Bounds from concavity in the t–J model on a chain with hexagons and four sites per cell at n = 3/4

Spin-½ electrons move on an infinite one-dimensional lattice with sites A, B, C and D in each cell, and the operators c are projected so that no site is doubly occupied. Each cell's bonds, with the far end's cell offset in brackets, are of four types:
  α: A–B
  β: B–C
  γ: C–D
  δ: A–C(1), C–A(1)
Coordination numbers are 3 for A, 2 for B, 4 for C, and 1 for D.

  H = Σ_bonds [−t T_ij + J(S_i·S_j − (1/4) n_i n_j)],

with T_ij = Σ_σ (c†_iσ c_jσ + h.c.), n_i = n_i↑ + n_i↓ and S_i the spin at i. Here t = 1 and J = 0.4. There are n = 3/4 electrons per site, or 3 per cell, and e is the ground-state energy per site. What do energy bounds at other values of J prove about w = ⟨∂H/∂J⟩ per site, in any ground state at J = 0.4?

Bounds on e and w are rounded outwards (lower ones down, upper ones up). Gaps come from the printed numbers.

Here w = 0.25⟨S_i·S_j on α bonds⟩ − 0.0625⟨n_i n_j on α bonds⟩ + 0.25⟨S_i·S_j on β bonds⟩ − 0.0625⟨n_i n_j on β bonds⟩ + 0.25⟨S_i·S_j on γ bonds⟩ − 0.0625⟨n_i n_j on γ bonds⟩ + 0.5⟨S_i·S_j on δ bonds⟩ − 0.125⟨n_i n_j on δ bonds⟩, averaged over equivalent terms. The ground state at J = 0.4 is a trial state at any other J, so e(J) ≤ e(0.4) + (J − 0.4)w. A lower bound at a larger J therefore limits w from below, and one at a smaller J from above.

Lower bounds come from Anderson's argument. In a symmetry-averaged state equivalent terms have equal means, so one cell of H − μ Σ n_i has the same mean as any cluster operator h with the same total coefficient for each type of term. That mean is at least the lowest level of h over all particle numbers. The coefficients are optimized on the sites A0 B0 C0 D0 A1, and then on A0 B0 C0 A1 B1 C1 D1 A2 B2 C2, there with T_ij and S_i·S_j allowed on further pairs, in 7 s a point. Sites are named by position, so B1 is site B of cell 1. Upper bounds are from matrix-product states of bond dimension up to 56. The gap between the two is given relative to the energy that the upper bound gains over uncorrelated sites, filled at random.

At J = 0.4, with sites numbered from 1 as listed, the coefficients on five sites, at μ = 1.32, round to
  h = −T_12 − T_23 − T_34 − 2 T_35 + 0.4 S_1·S_2 + 0.4 S_2·S_3 + 0.4 S_3·S_4 + 0.8 S_3·S_5 − 0.1 n_1 n_2 − 0.1 n_2 n_3 − 0.1 n_3 n_4 − 0.2 n_3 n_5 − 0.07 n_1 − 1.25 n_5 − 1.32 n_2 − 1.32 n_3 − 1.32 n_4.
With 0, 1, 2, … electrons the lowest levels are about 0.00, −3.77, −5.87, −7.185, −7.189, −6.76. The proved minimum gives e ≥ [−7.1895 + 1.32 × 3]/4 ≥ −0.808. A separate certificate, not shown, has less rounded coefficients, and its own minimum over all particle numbers gives −0.807.

At J = 0.8, the coefficients on five sites, at μ = 0.67, round to
  h = −T_12 − T_23 − T_34 − 2 T_35 + 0.8 S_1·S_2 + 0.8 S_2·S_3 + 0.8 S_3·S_4 + 1.6 S_3·S_5 − 0.2 n_1 n_2 − 0.2 n_2 n_3 − 0.2 n_3 n_4 − 0.4 n_3 n_5 + 0.22 n_1 − 0.89 n_5 − 0.67 n_2 − 0.67 n_3 − 0.67 n_4.
The levels are about 0.00, −3.22, −5.01, −5.882, −5.880, −5.63. The proved minimum gives e ≥ [−5.8816 + 0.67 × 3]/4 ≥ −0.968.

The table's other lower bounds, including all those on 10 sites, come from separate certificates that are not shown. Unless stated otherwise, what follows uses the better lower bound in each row.
J | lower bound, 5 sites | lower bound, 10 sites | upper bound | uncorrelated sites | gap
0 | −0.669 | −0.583 | – | – | –
0.1 | −0.702 | −0.607 | – | – | –
0.2 | −0.736 | −0.634 | −0.586 | −0.035 | 8.7%
0.3 | −0.771 | −0.661 | – | – | –
0.4 | −0.807 | −0.690 | −0.644 | −0.070 | 8.0%
0.6 | −0.884 | −0.754 | – | – | –
0.8 | −0.968 | −0.825 | −0.784 | −0.141 | 6.4%
1.2 | −1.169 | −0.991 | – | – | –
1.6 | −1.429 | −1.184 | – | – | –

The chords from J = 0.4 are:
  to 0: w ≤ (−0.644 + 0.583)/0.4 ≤ −0.152
  to 0.1: w ≤ (−0.644 + 0.607)/0.3 ≤ −0.123
  to 0.2: w ≤ (−0.644 + 0.634)/0.2 ≤ −0.050
  to 0.3: w ≤ (−0.644 + 0.661)/0.1 ≤ 0.170
  to 0.6: w ≥ (−0.754 + 0.644)/0.2 ≥ −0.550
  to 0.8: w ≥ (−0.825 + 0.644)/0.4 ≥ −0.453
  to 1.2: w ≥ (−0.991 + 0.644)/0.8 ≥ −0.434
  to 1.6: w ≥ (−1.184 + 0.644)/1.2 ≥ −0.450
So −0.434 ≤ w ≤ −0.152, from J = 1.2 and 0. The trial state has −0.321 (uncertified). With five sites the range is −0.655 to 0.063. The short chord to 0.6 is not the best, and over so small a step the gap 0.046 amounts to 0.23 in w.

At J = 0.2 the best chords go to 0.8 and 0: w ≥ (−0.825 + 0.586)/0.6 ≥ −0.399 and w ≤ (−0.586 + 0.583)/0.2 ≤ −0.015, against −0.266 in the trial state.
At J = 0.8 the best chords go to 1.6 and 0.1: w ≥ (−1.184 + 0.784)/0.8 ≥ −0.500 and w ≤ (−0.784 + 0.607)/0.7 ≤ −0.252, against −0.379 in the trial state.
These two ranges overlap, so they do not prove that w changes at all. Concavity also fills in the table: e(0.5) is at least the average of −0.690 and −0.754, so at least −0.722, and at most −0.644 + 0.1 × (−0.152) ≤ −0.659.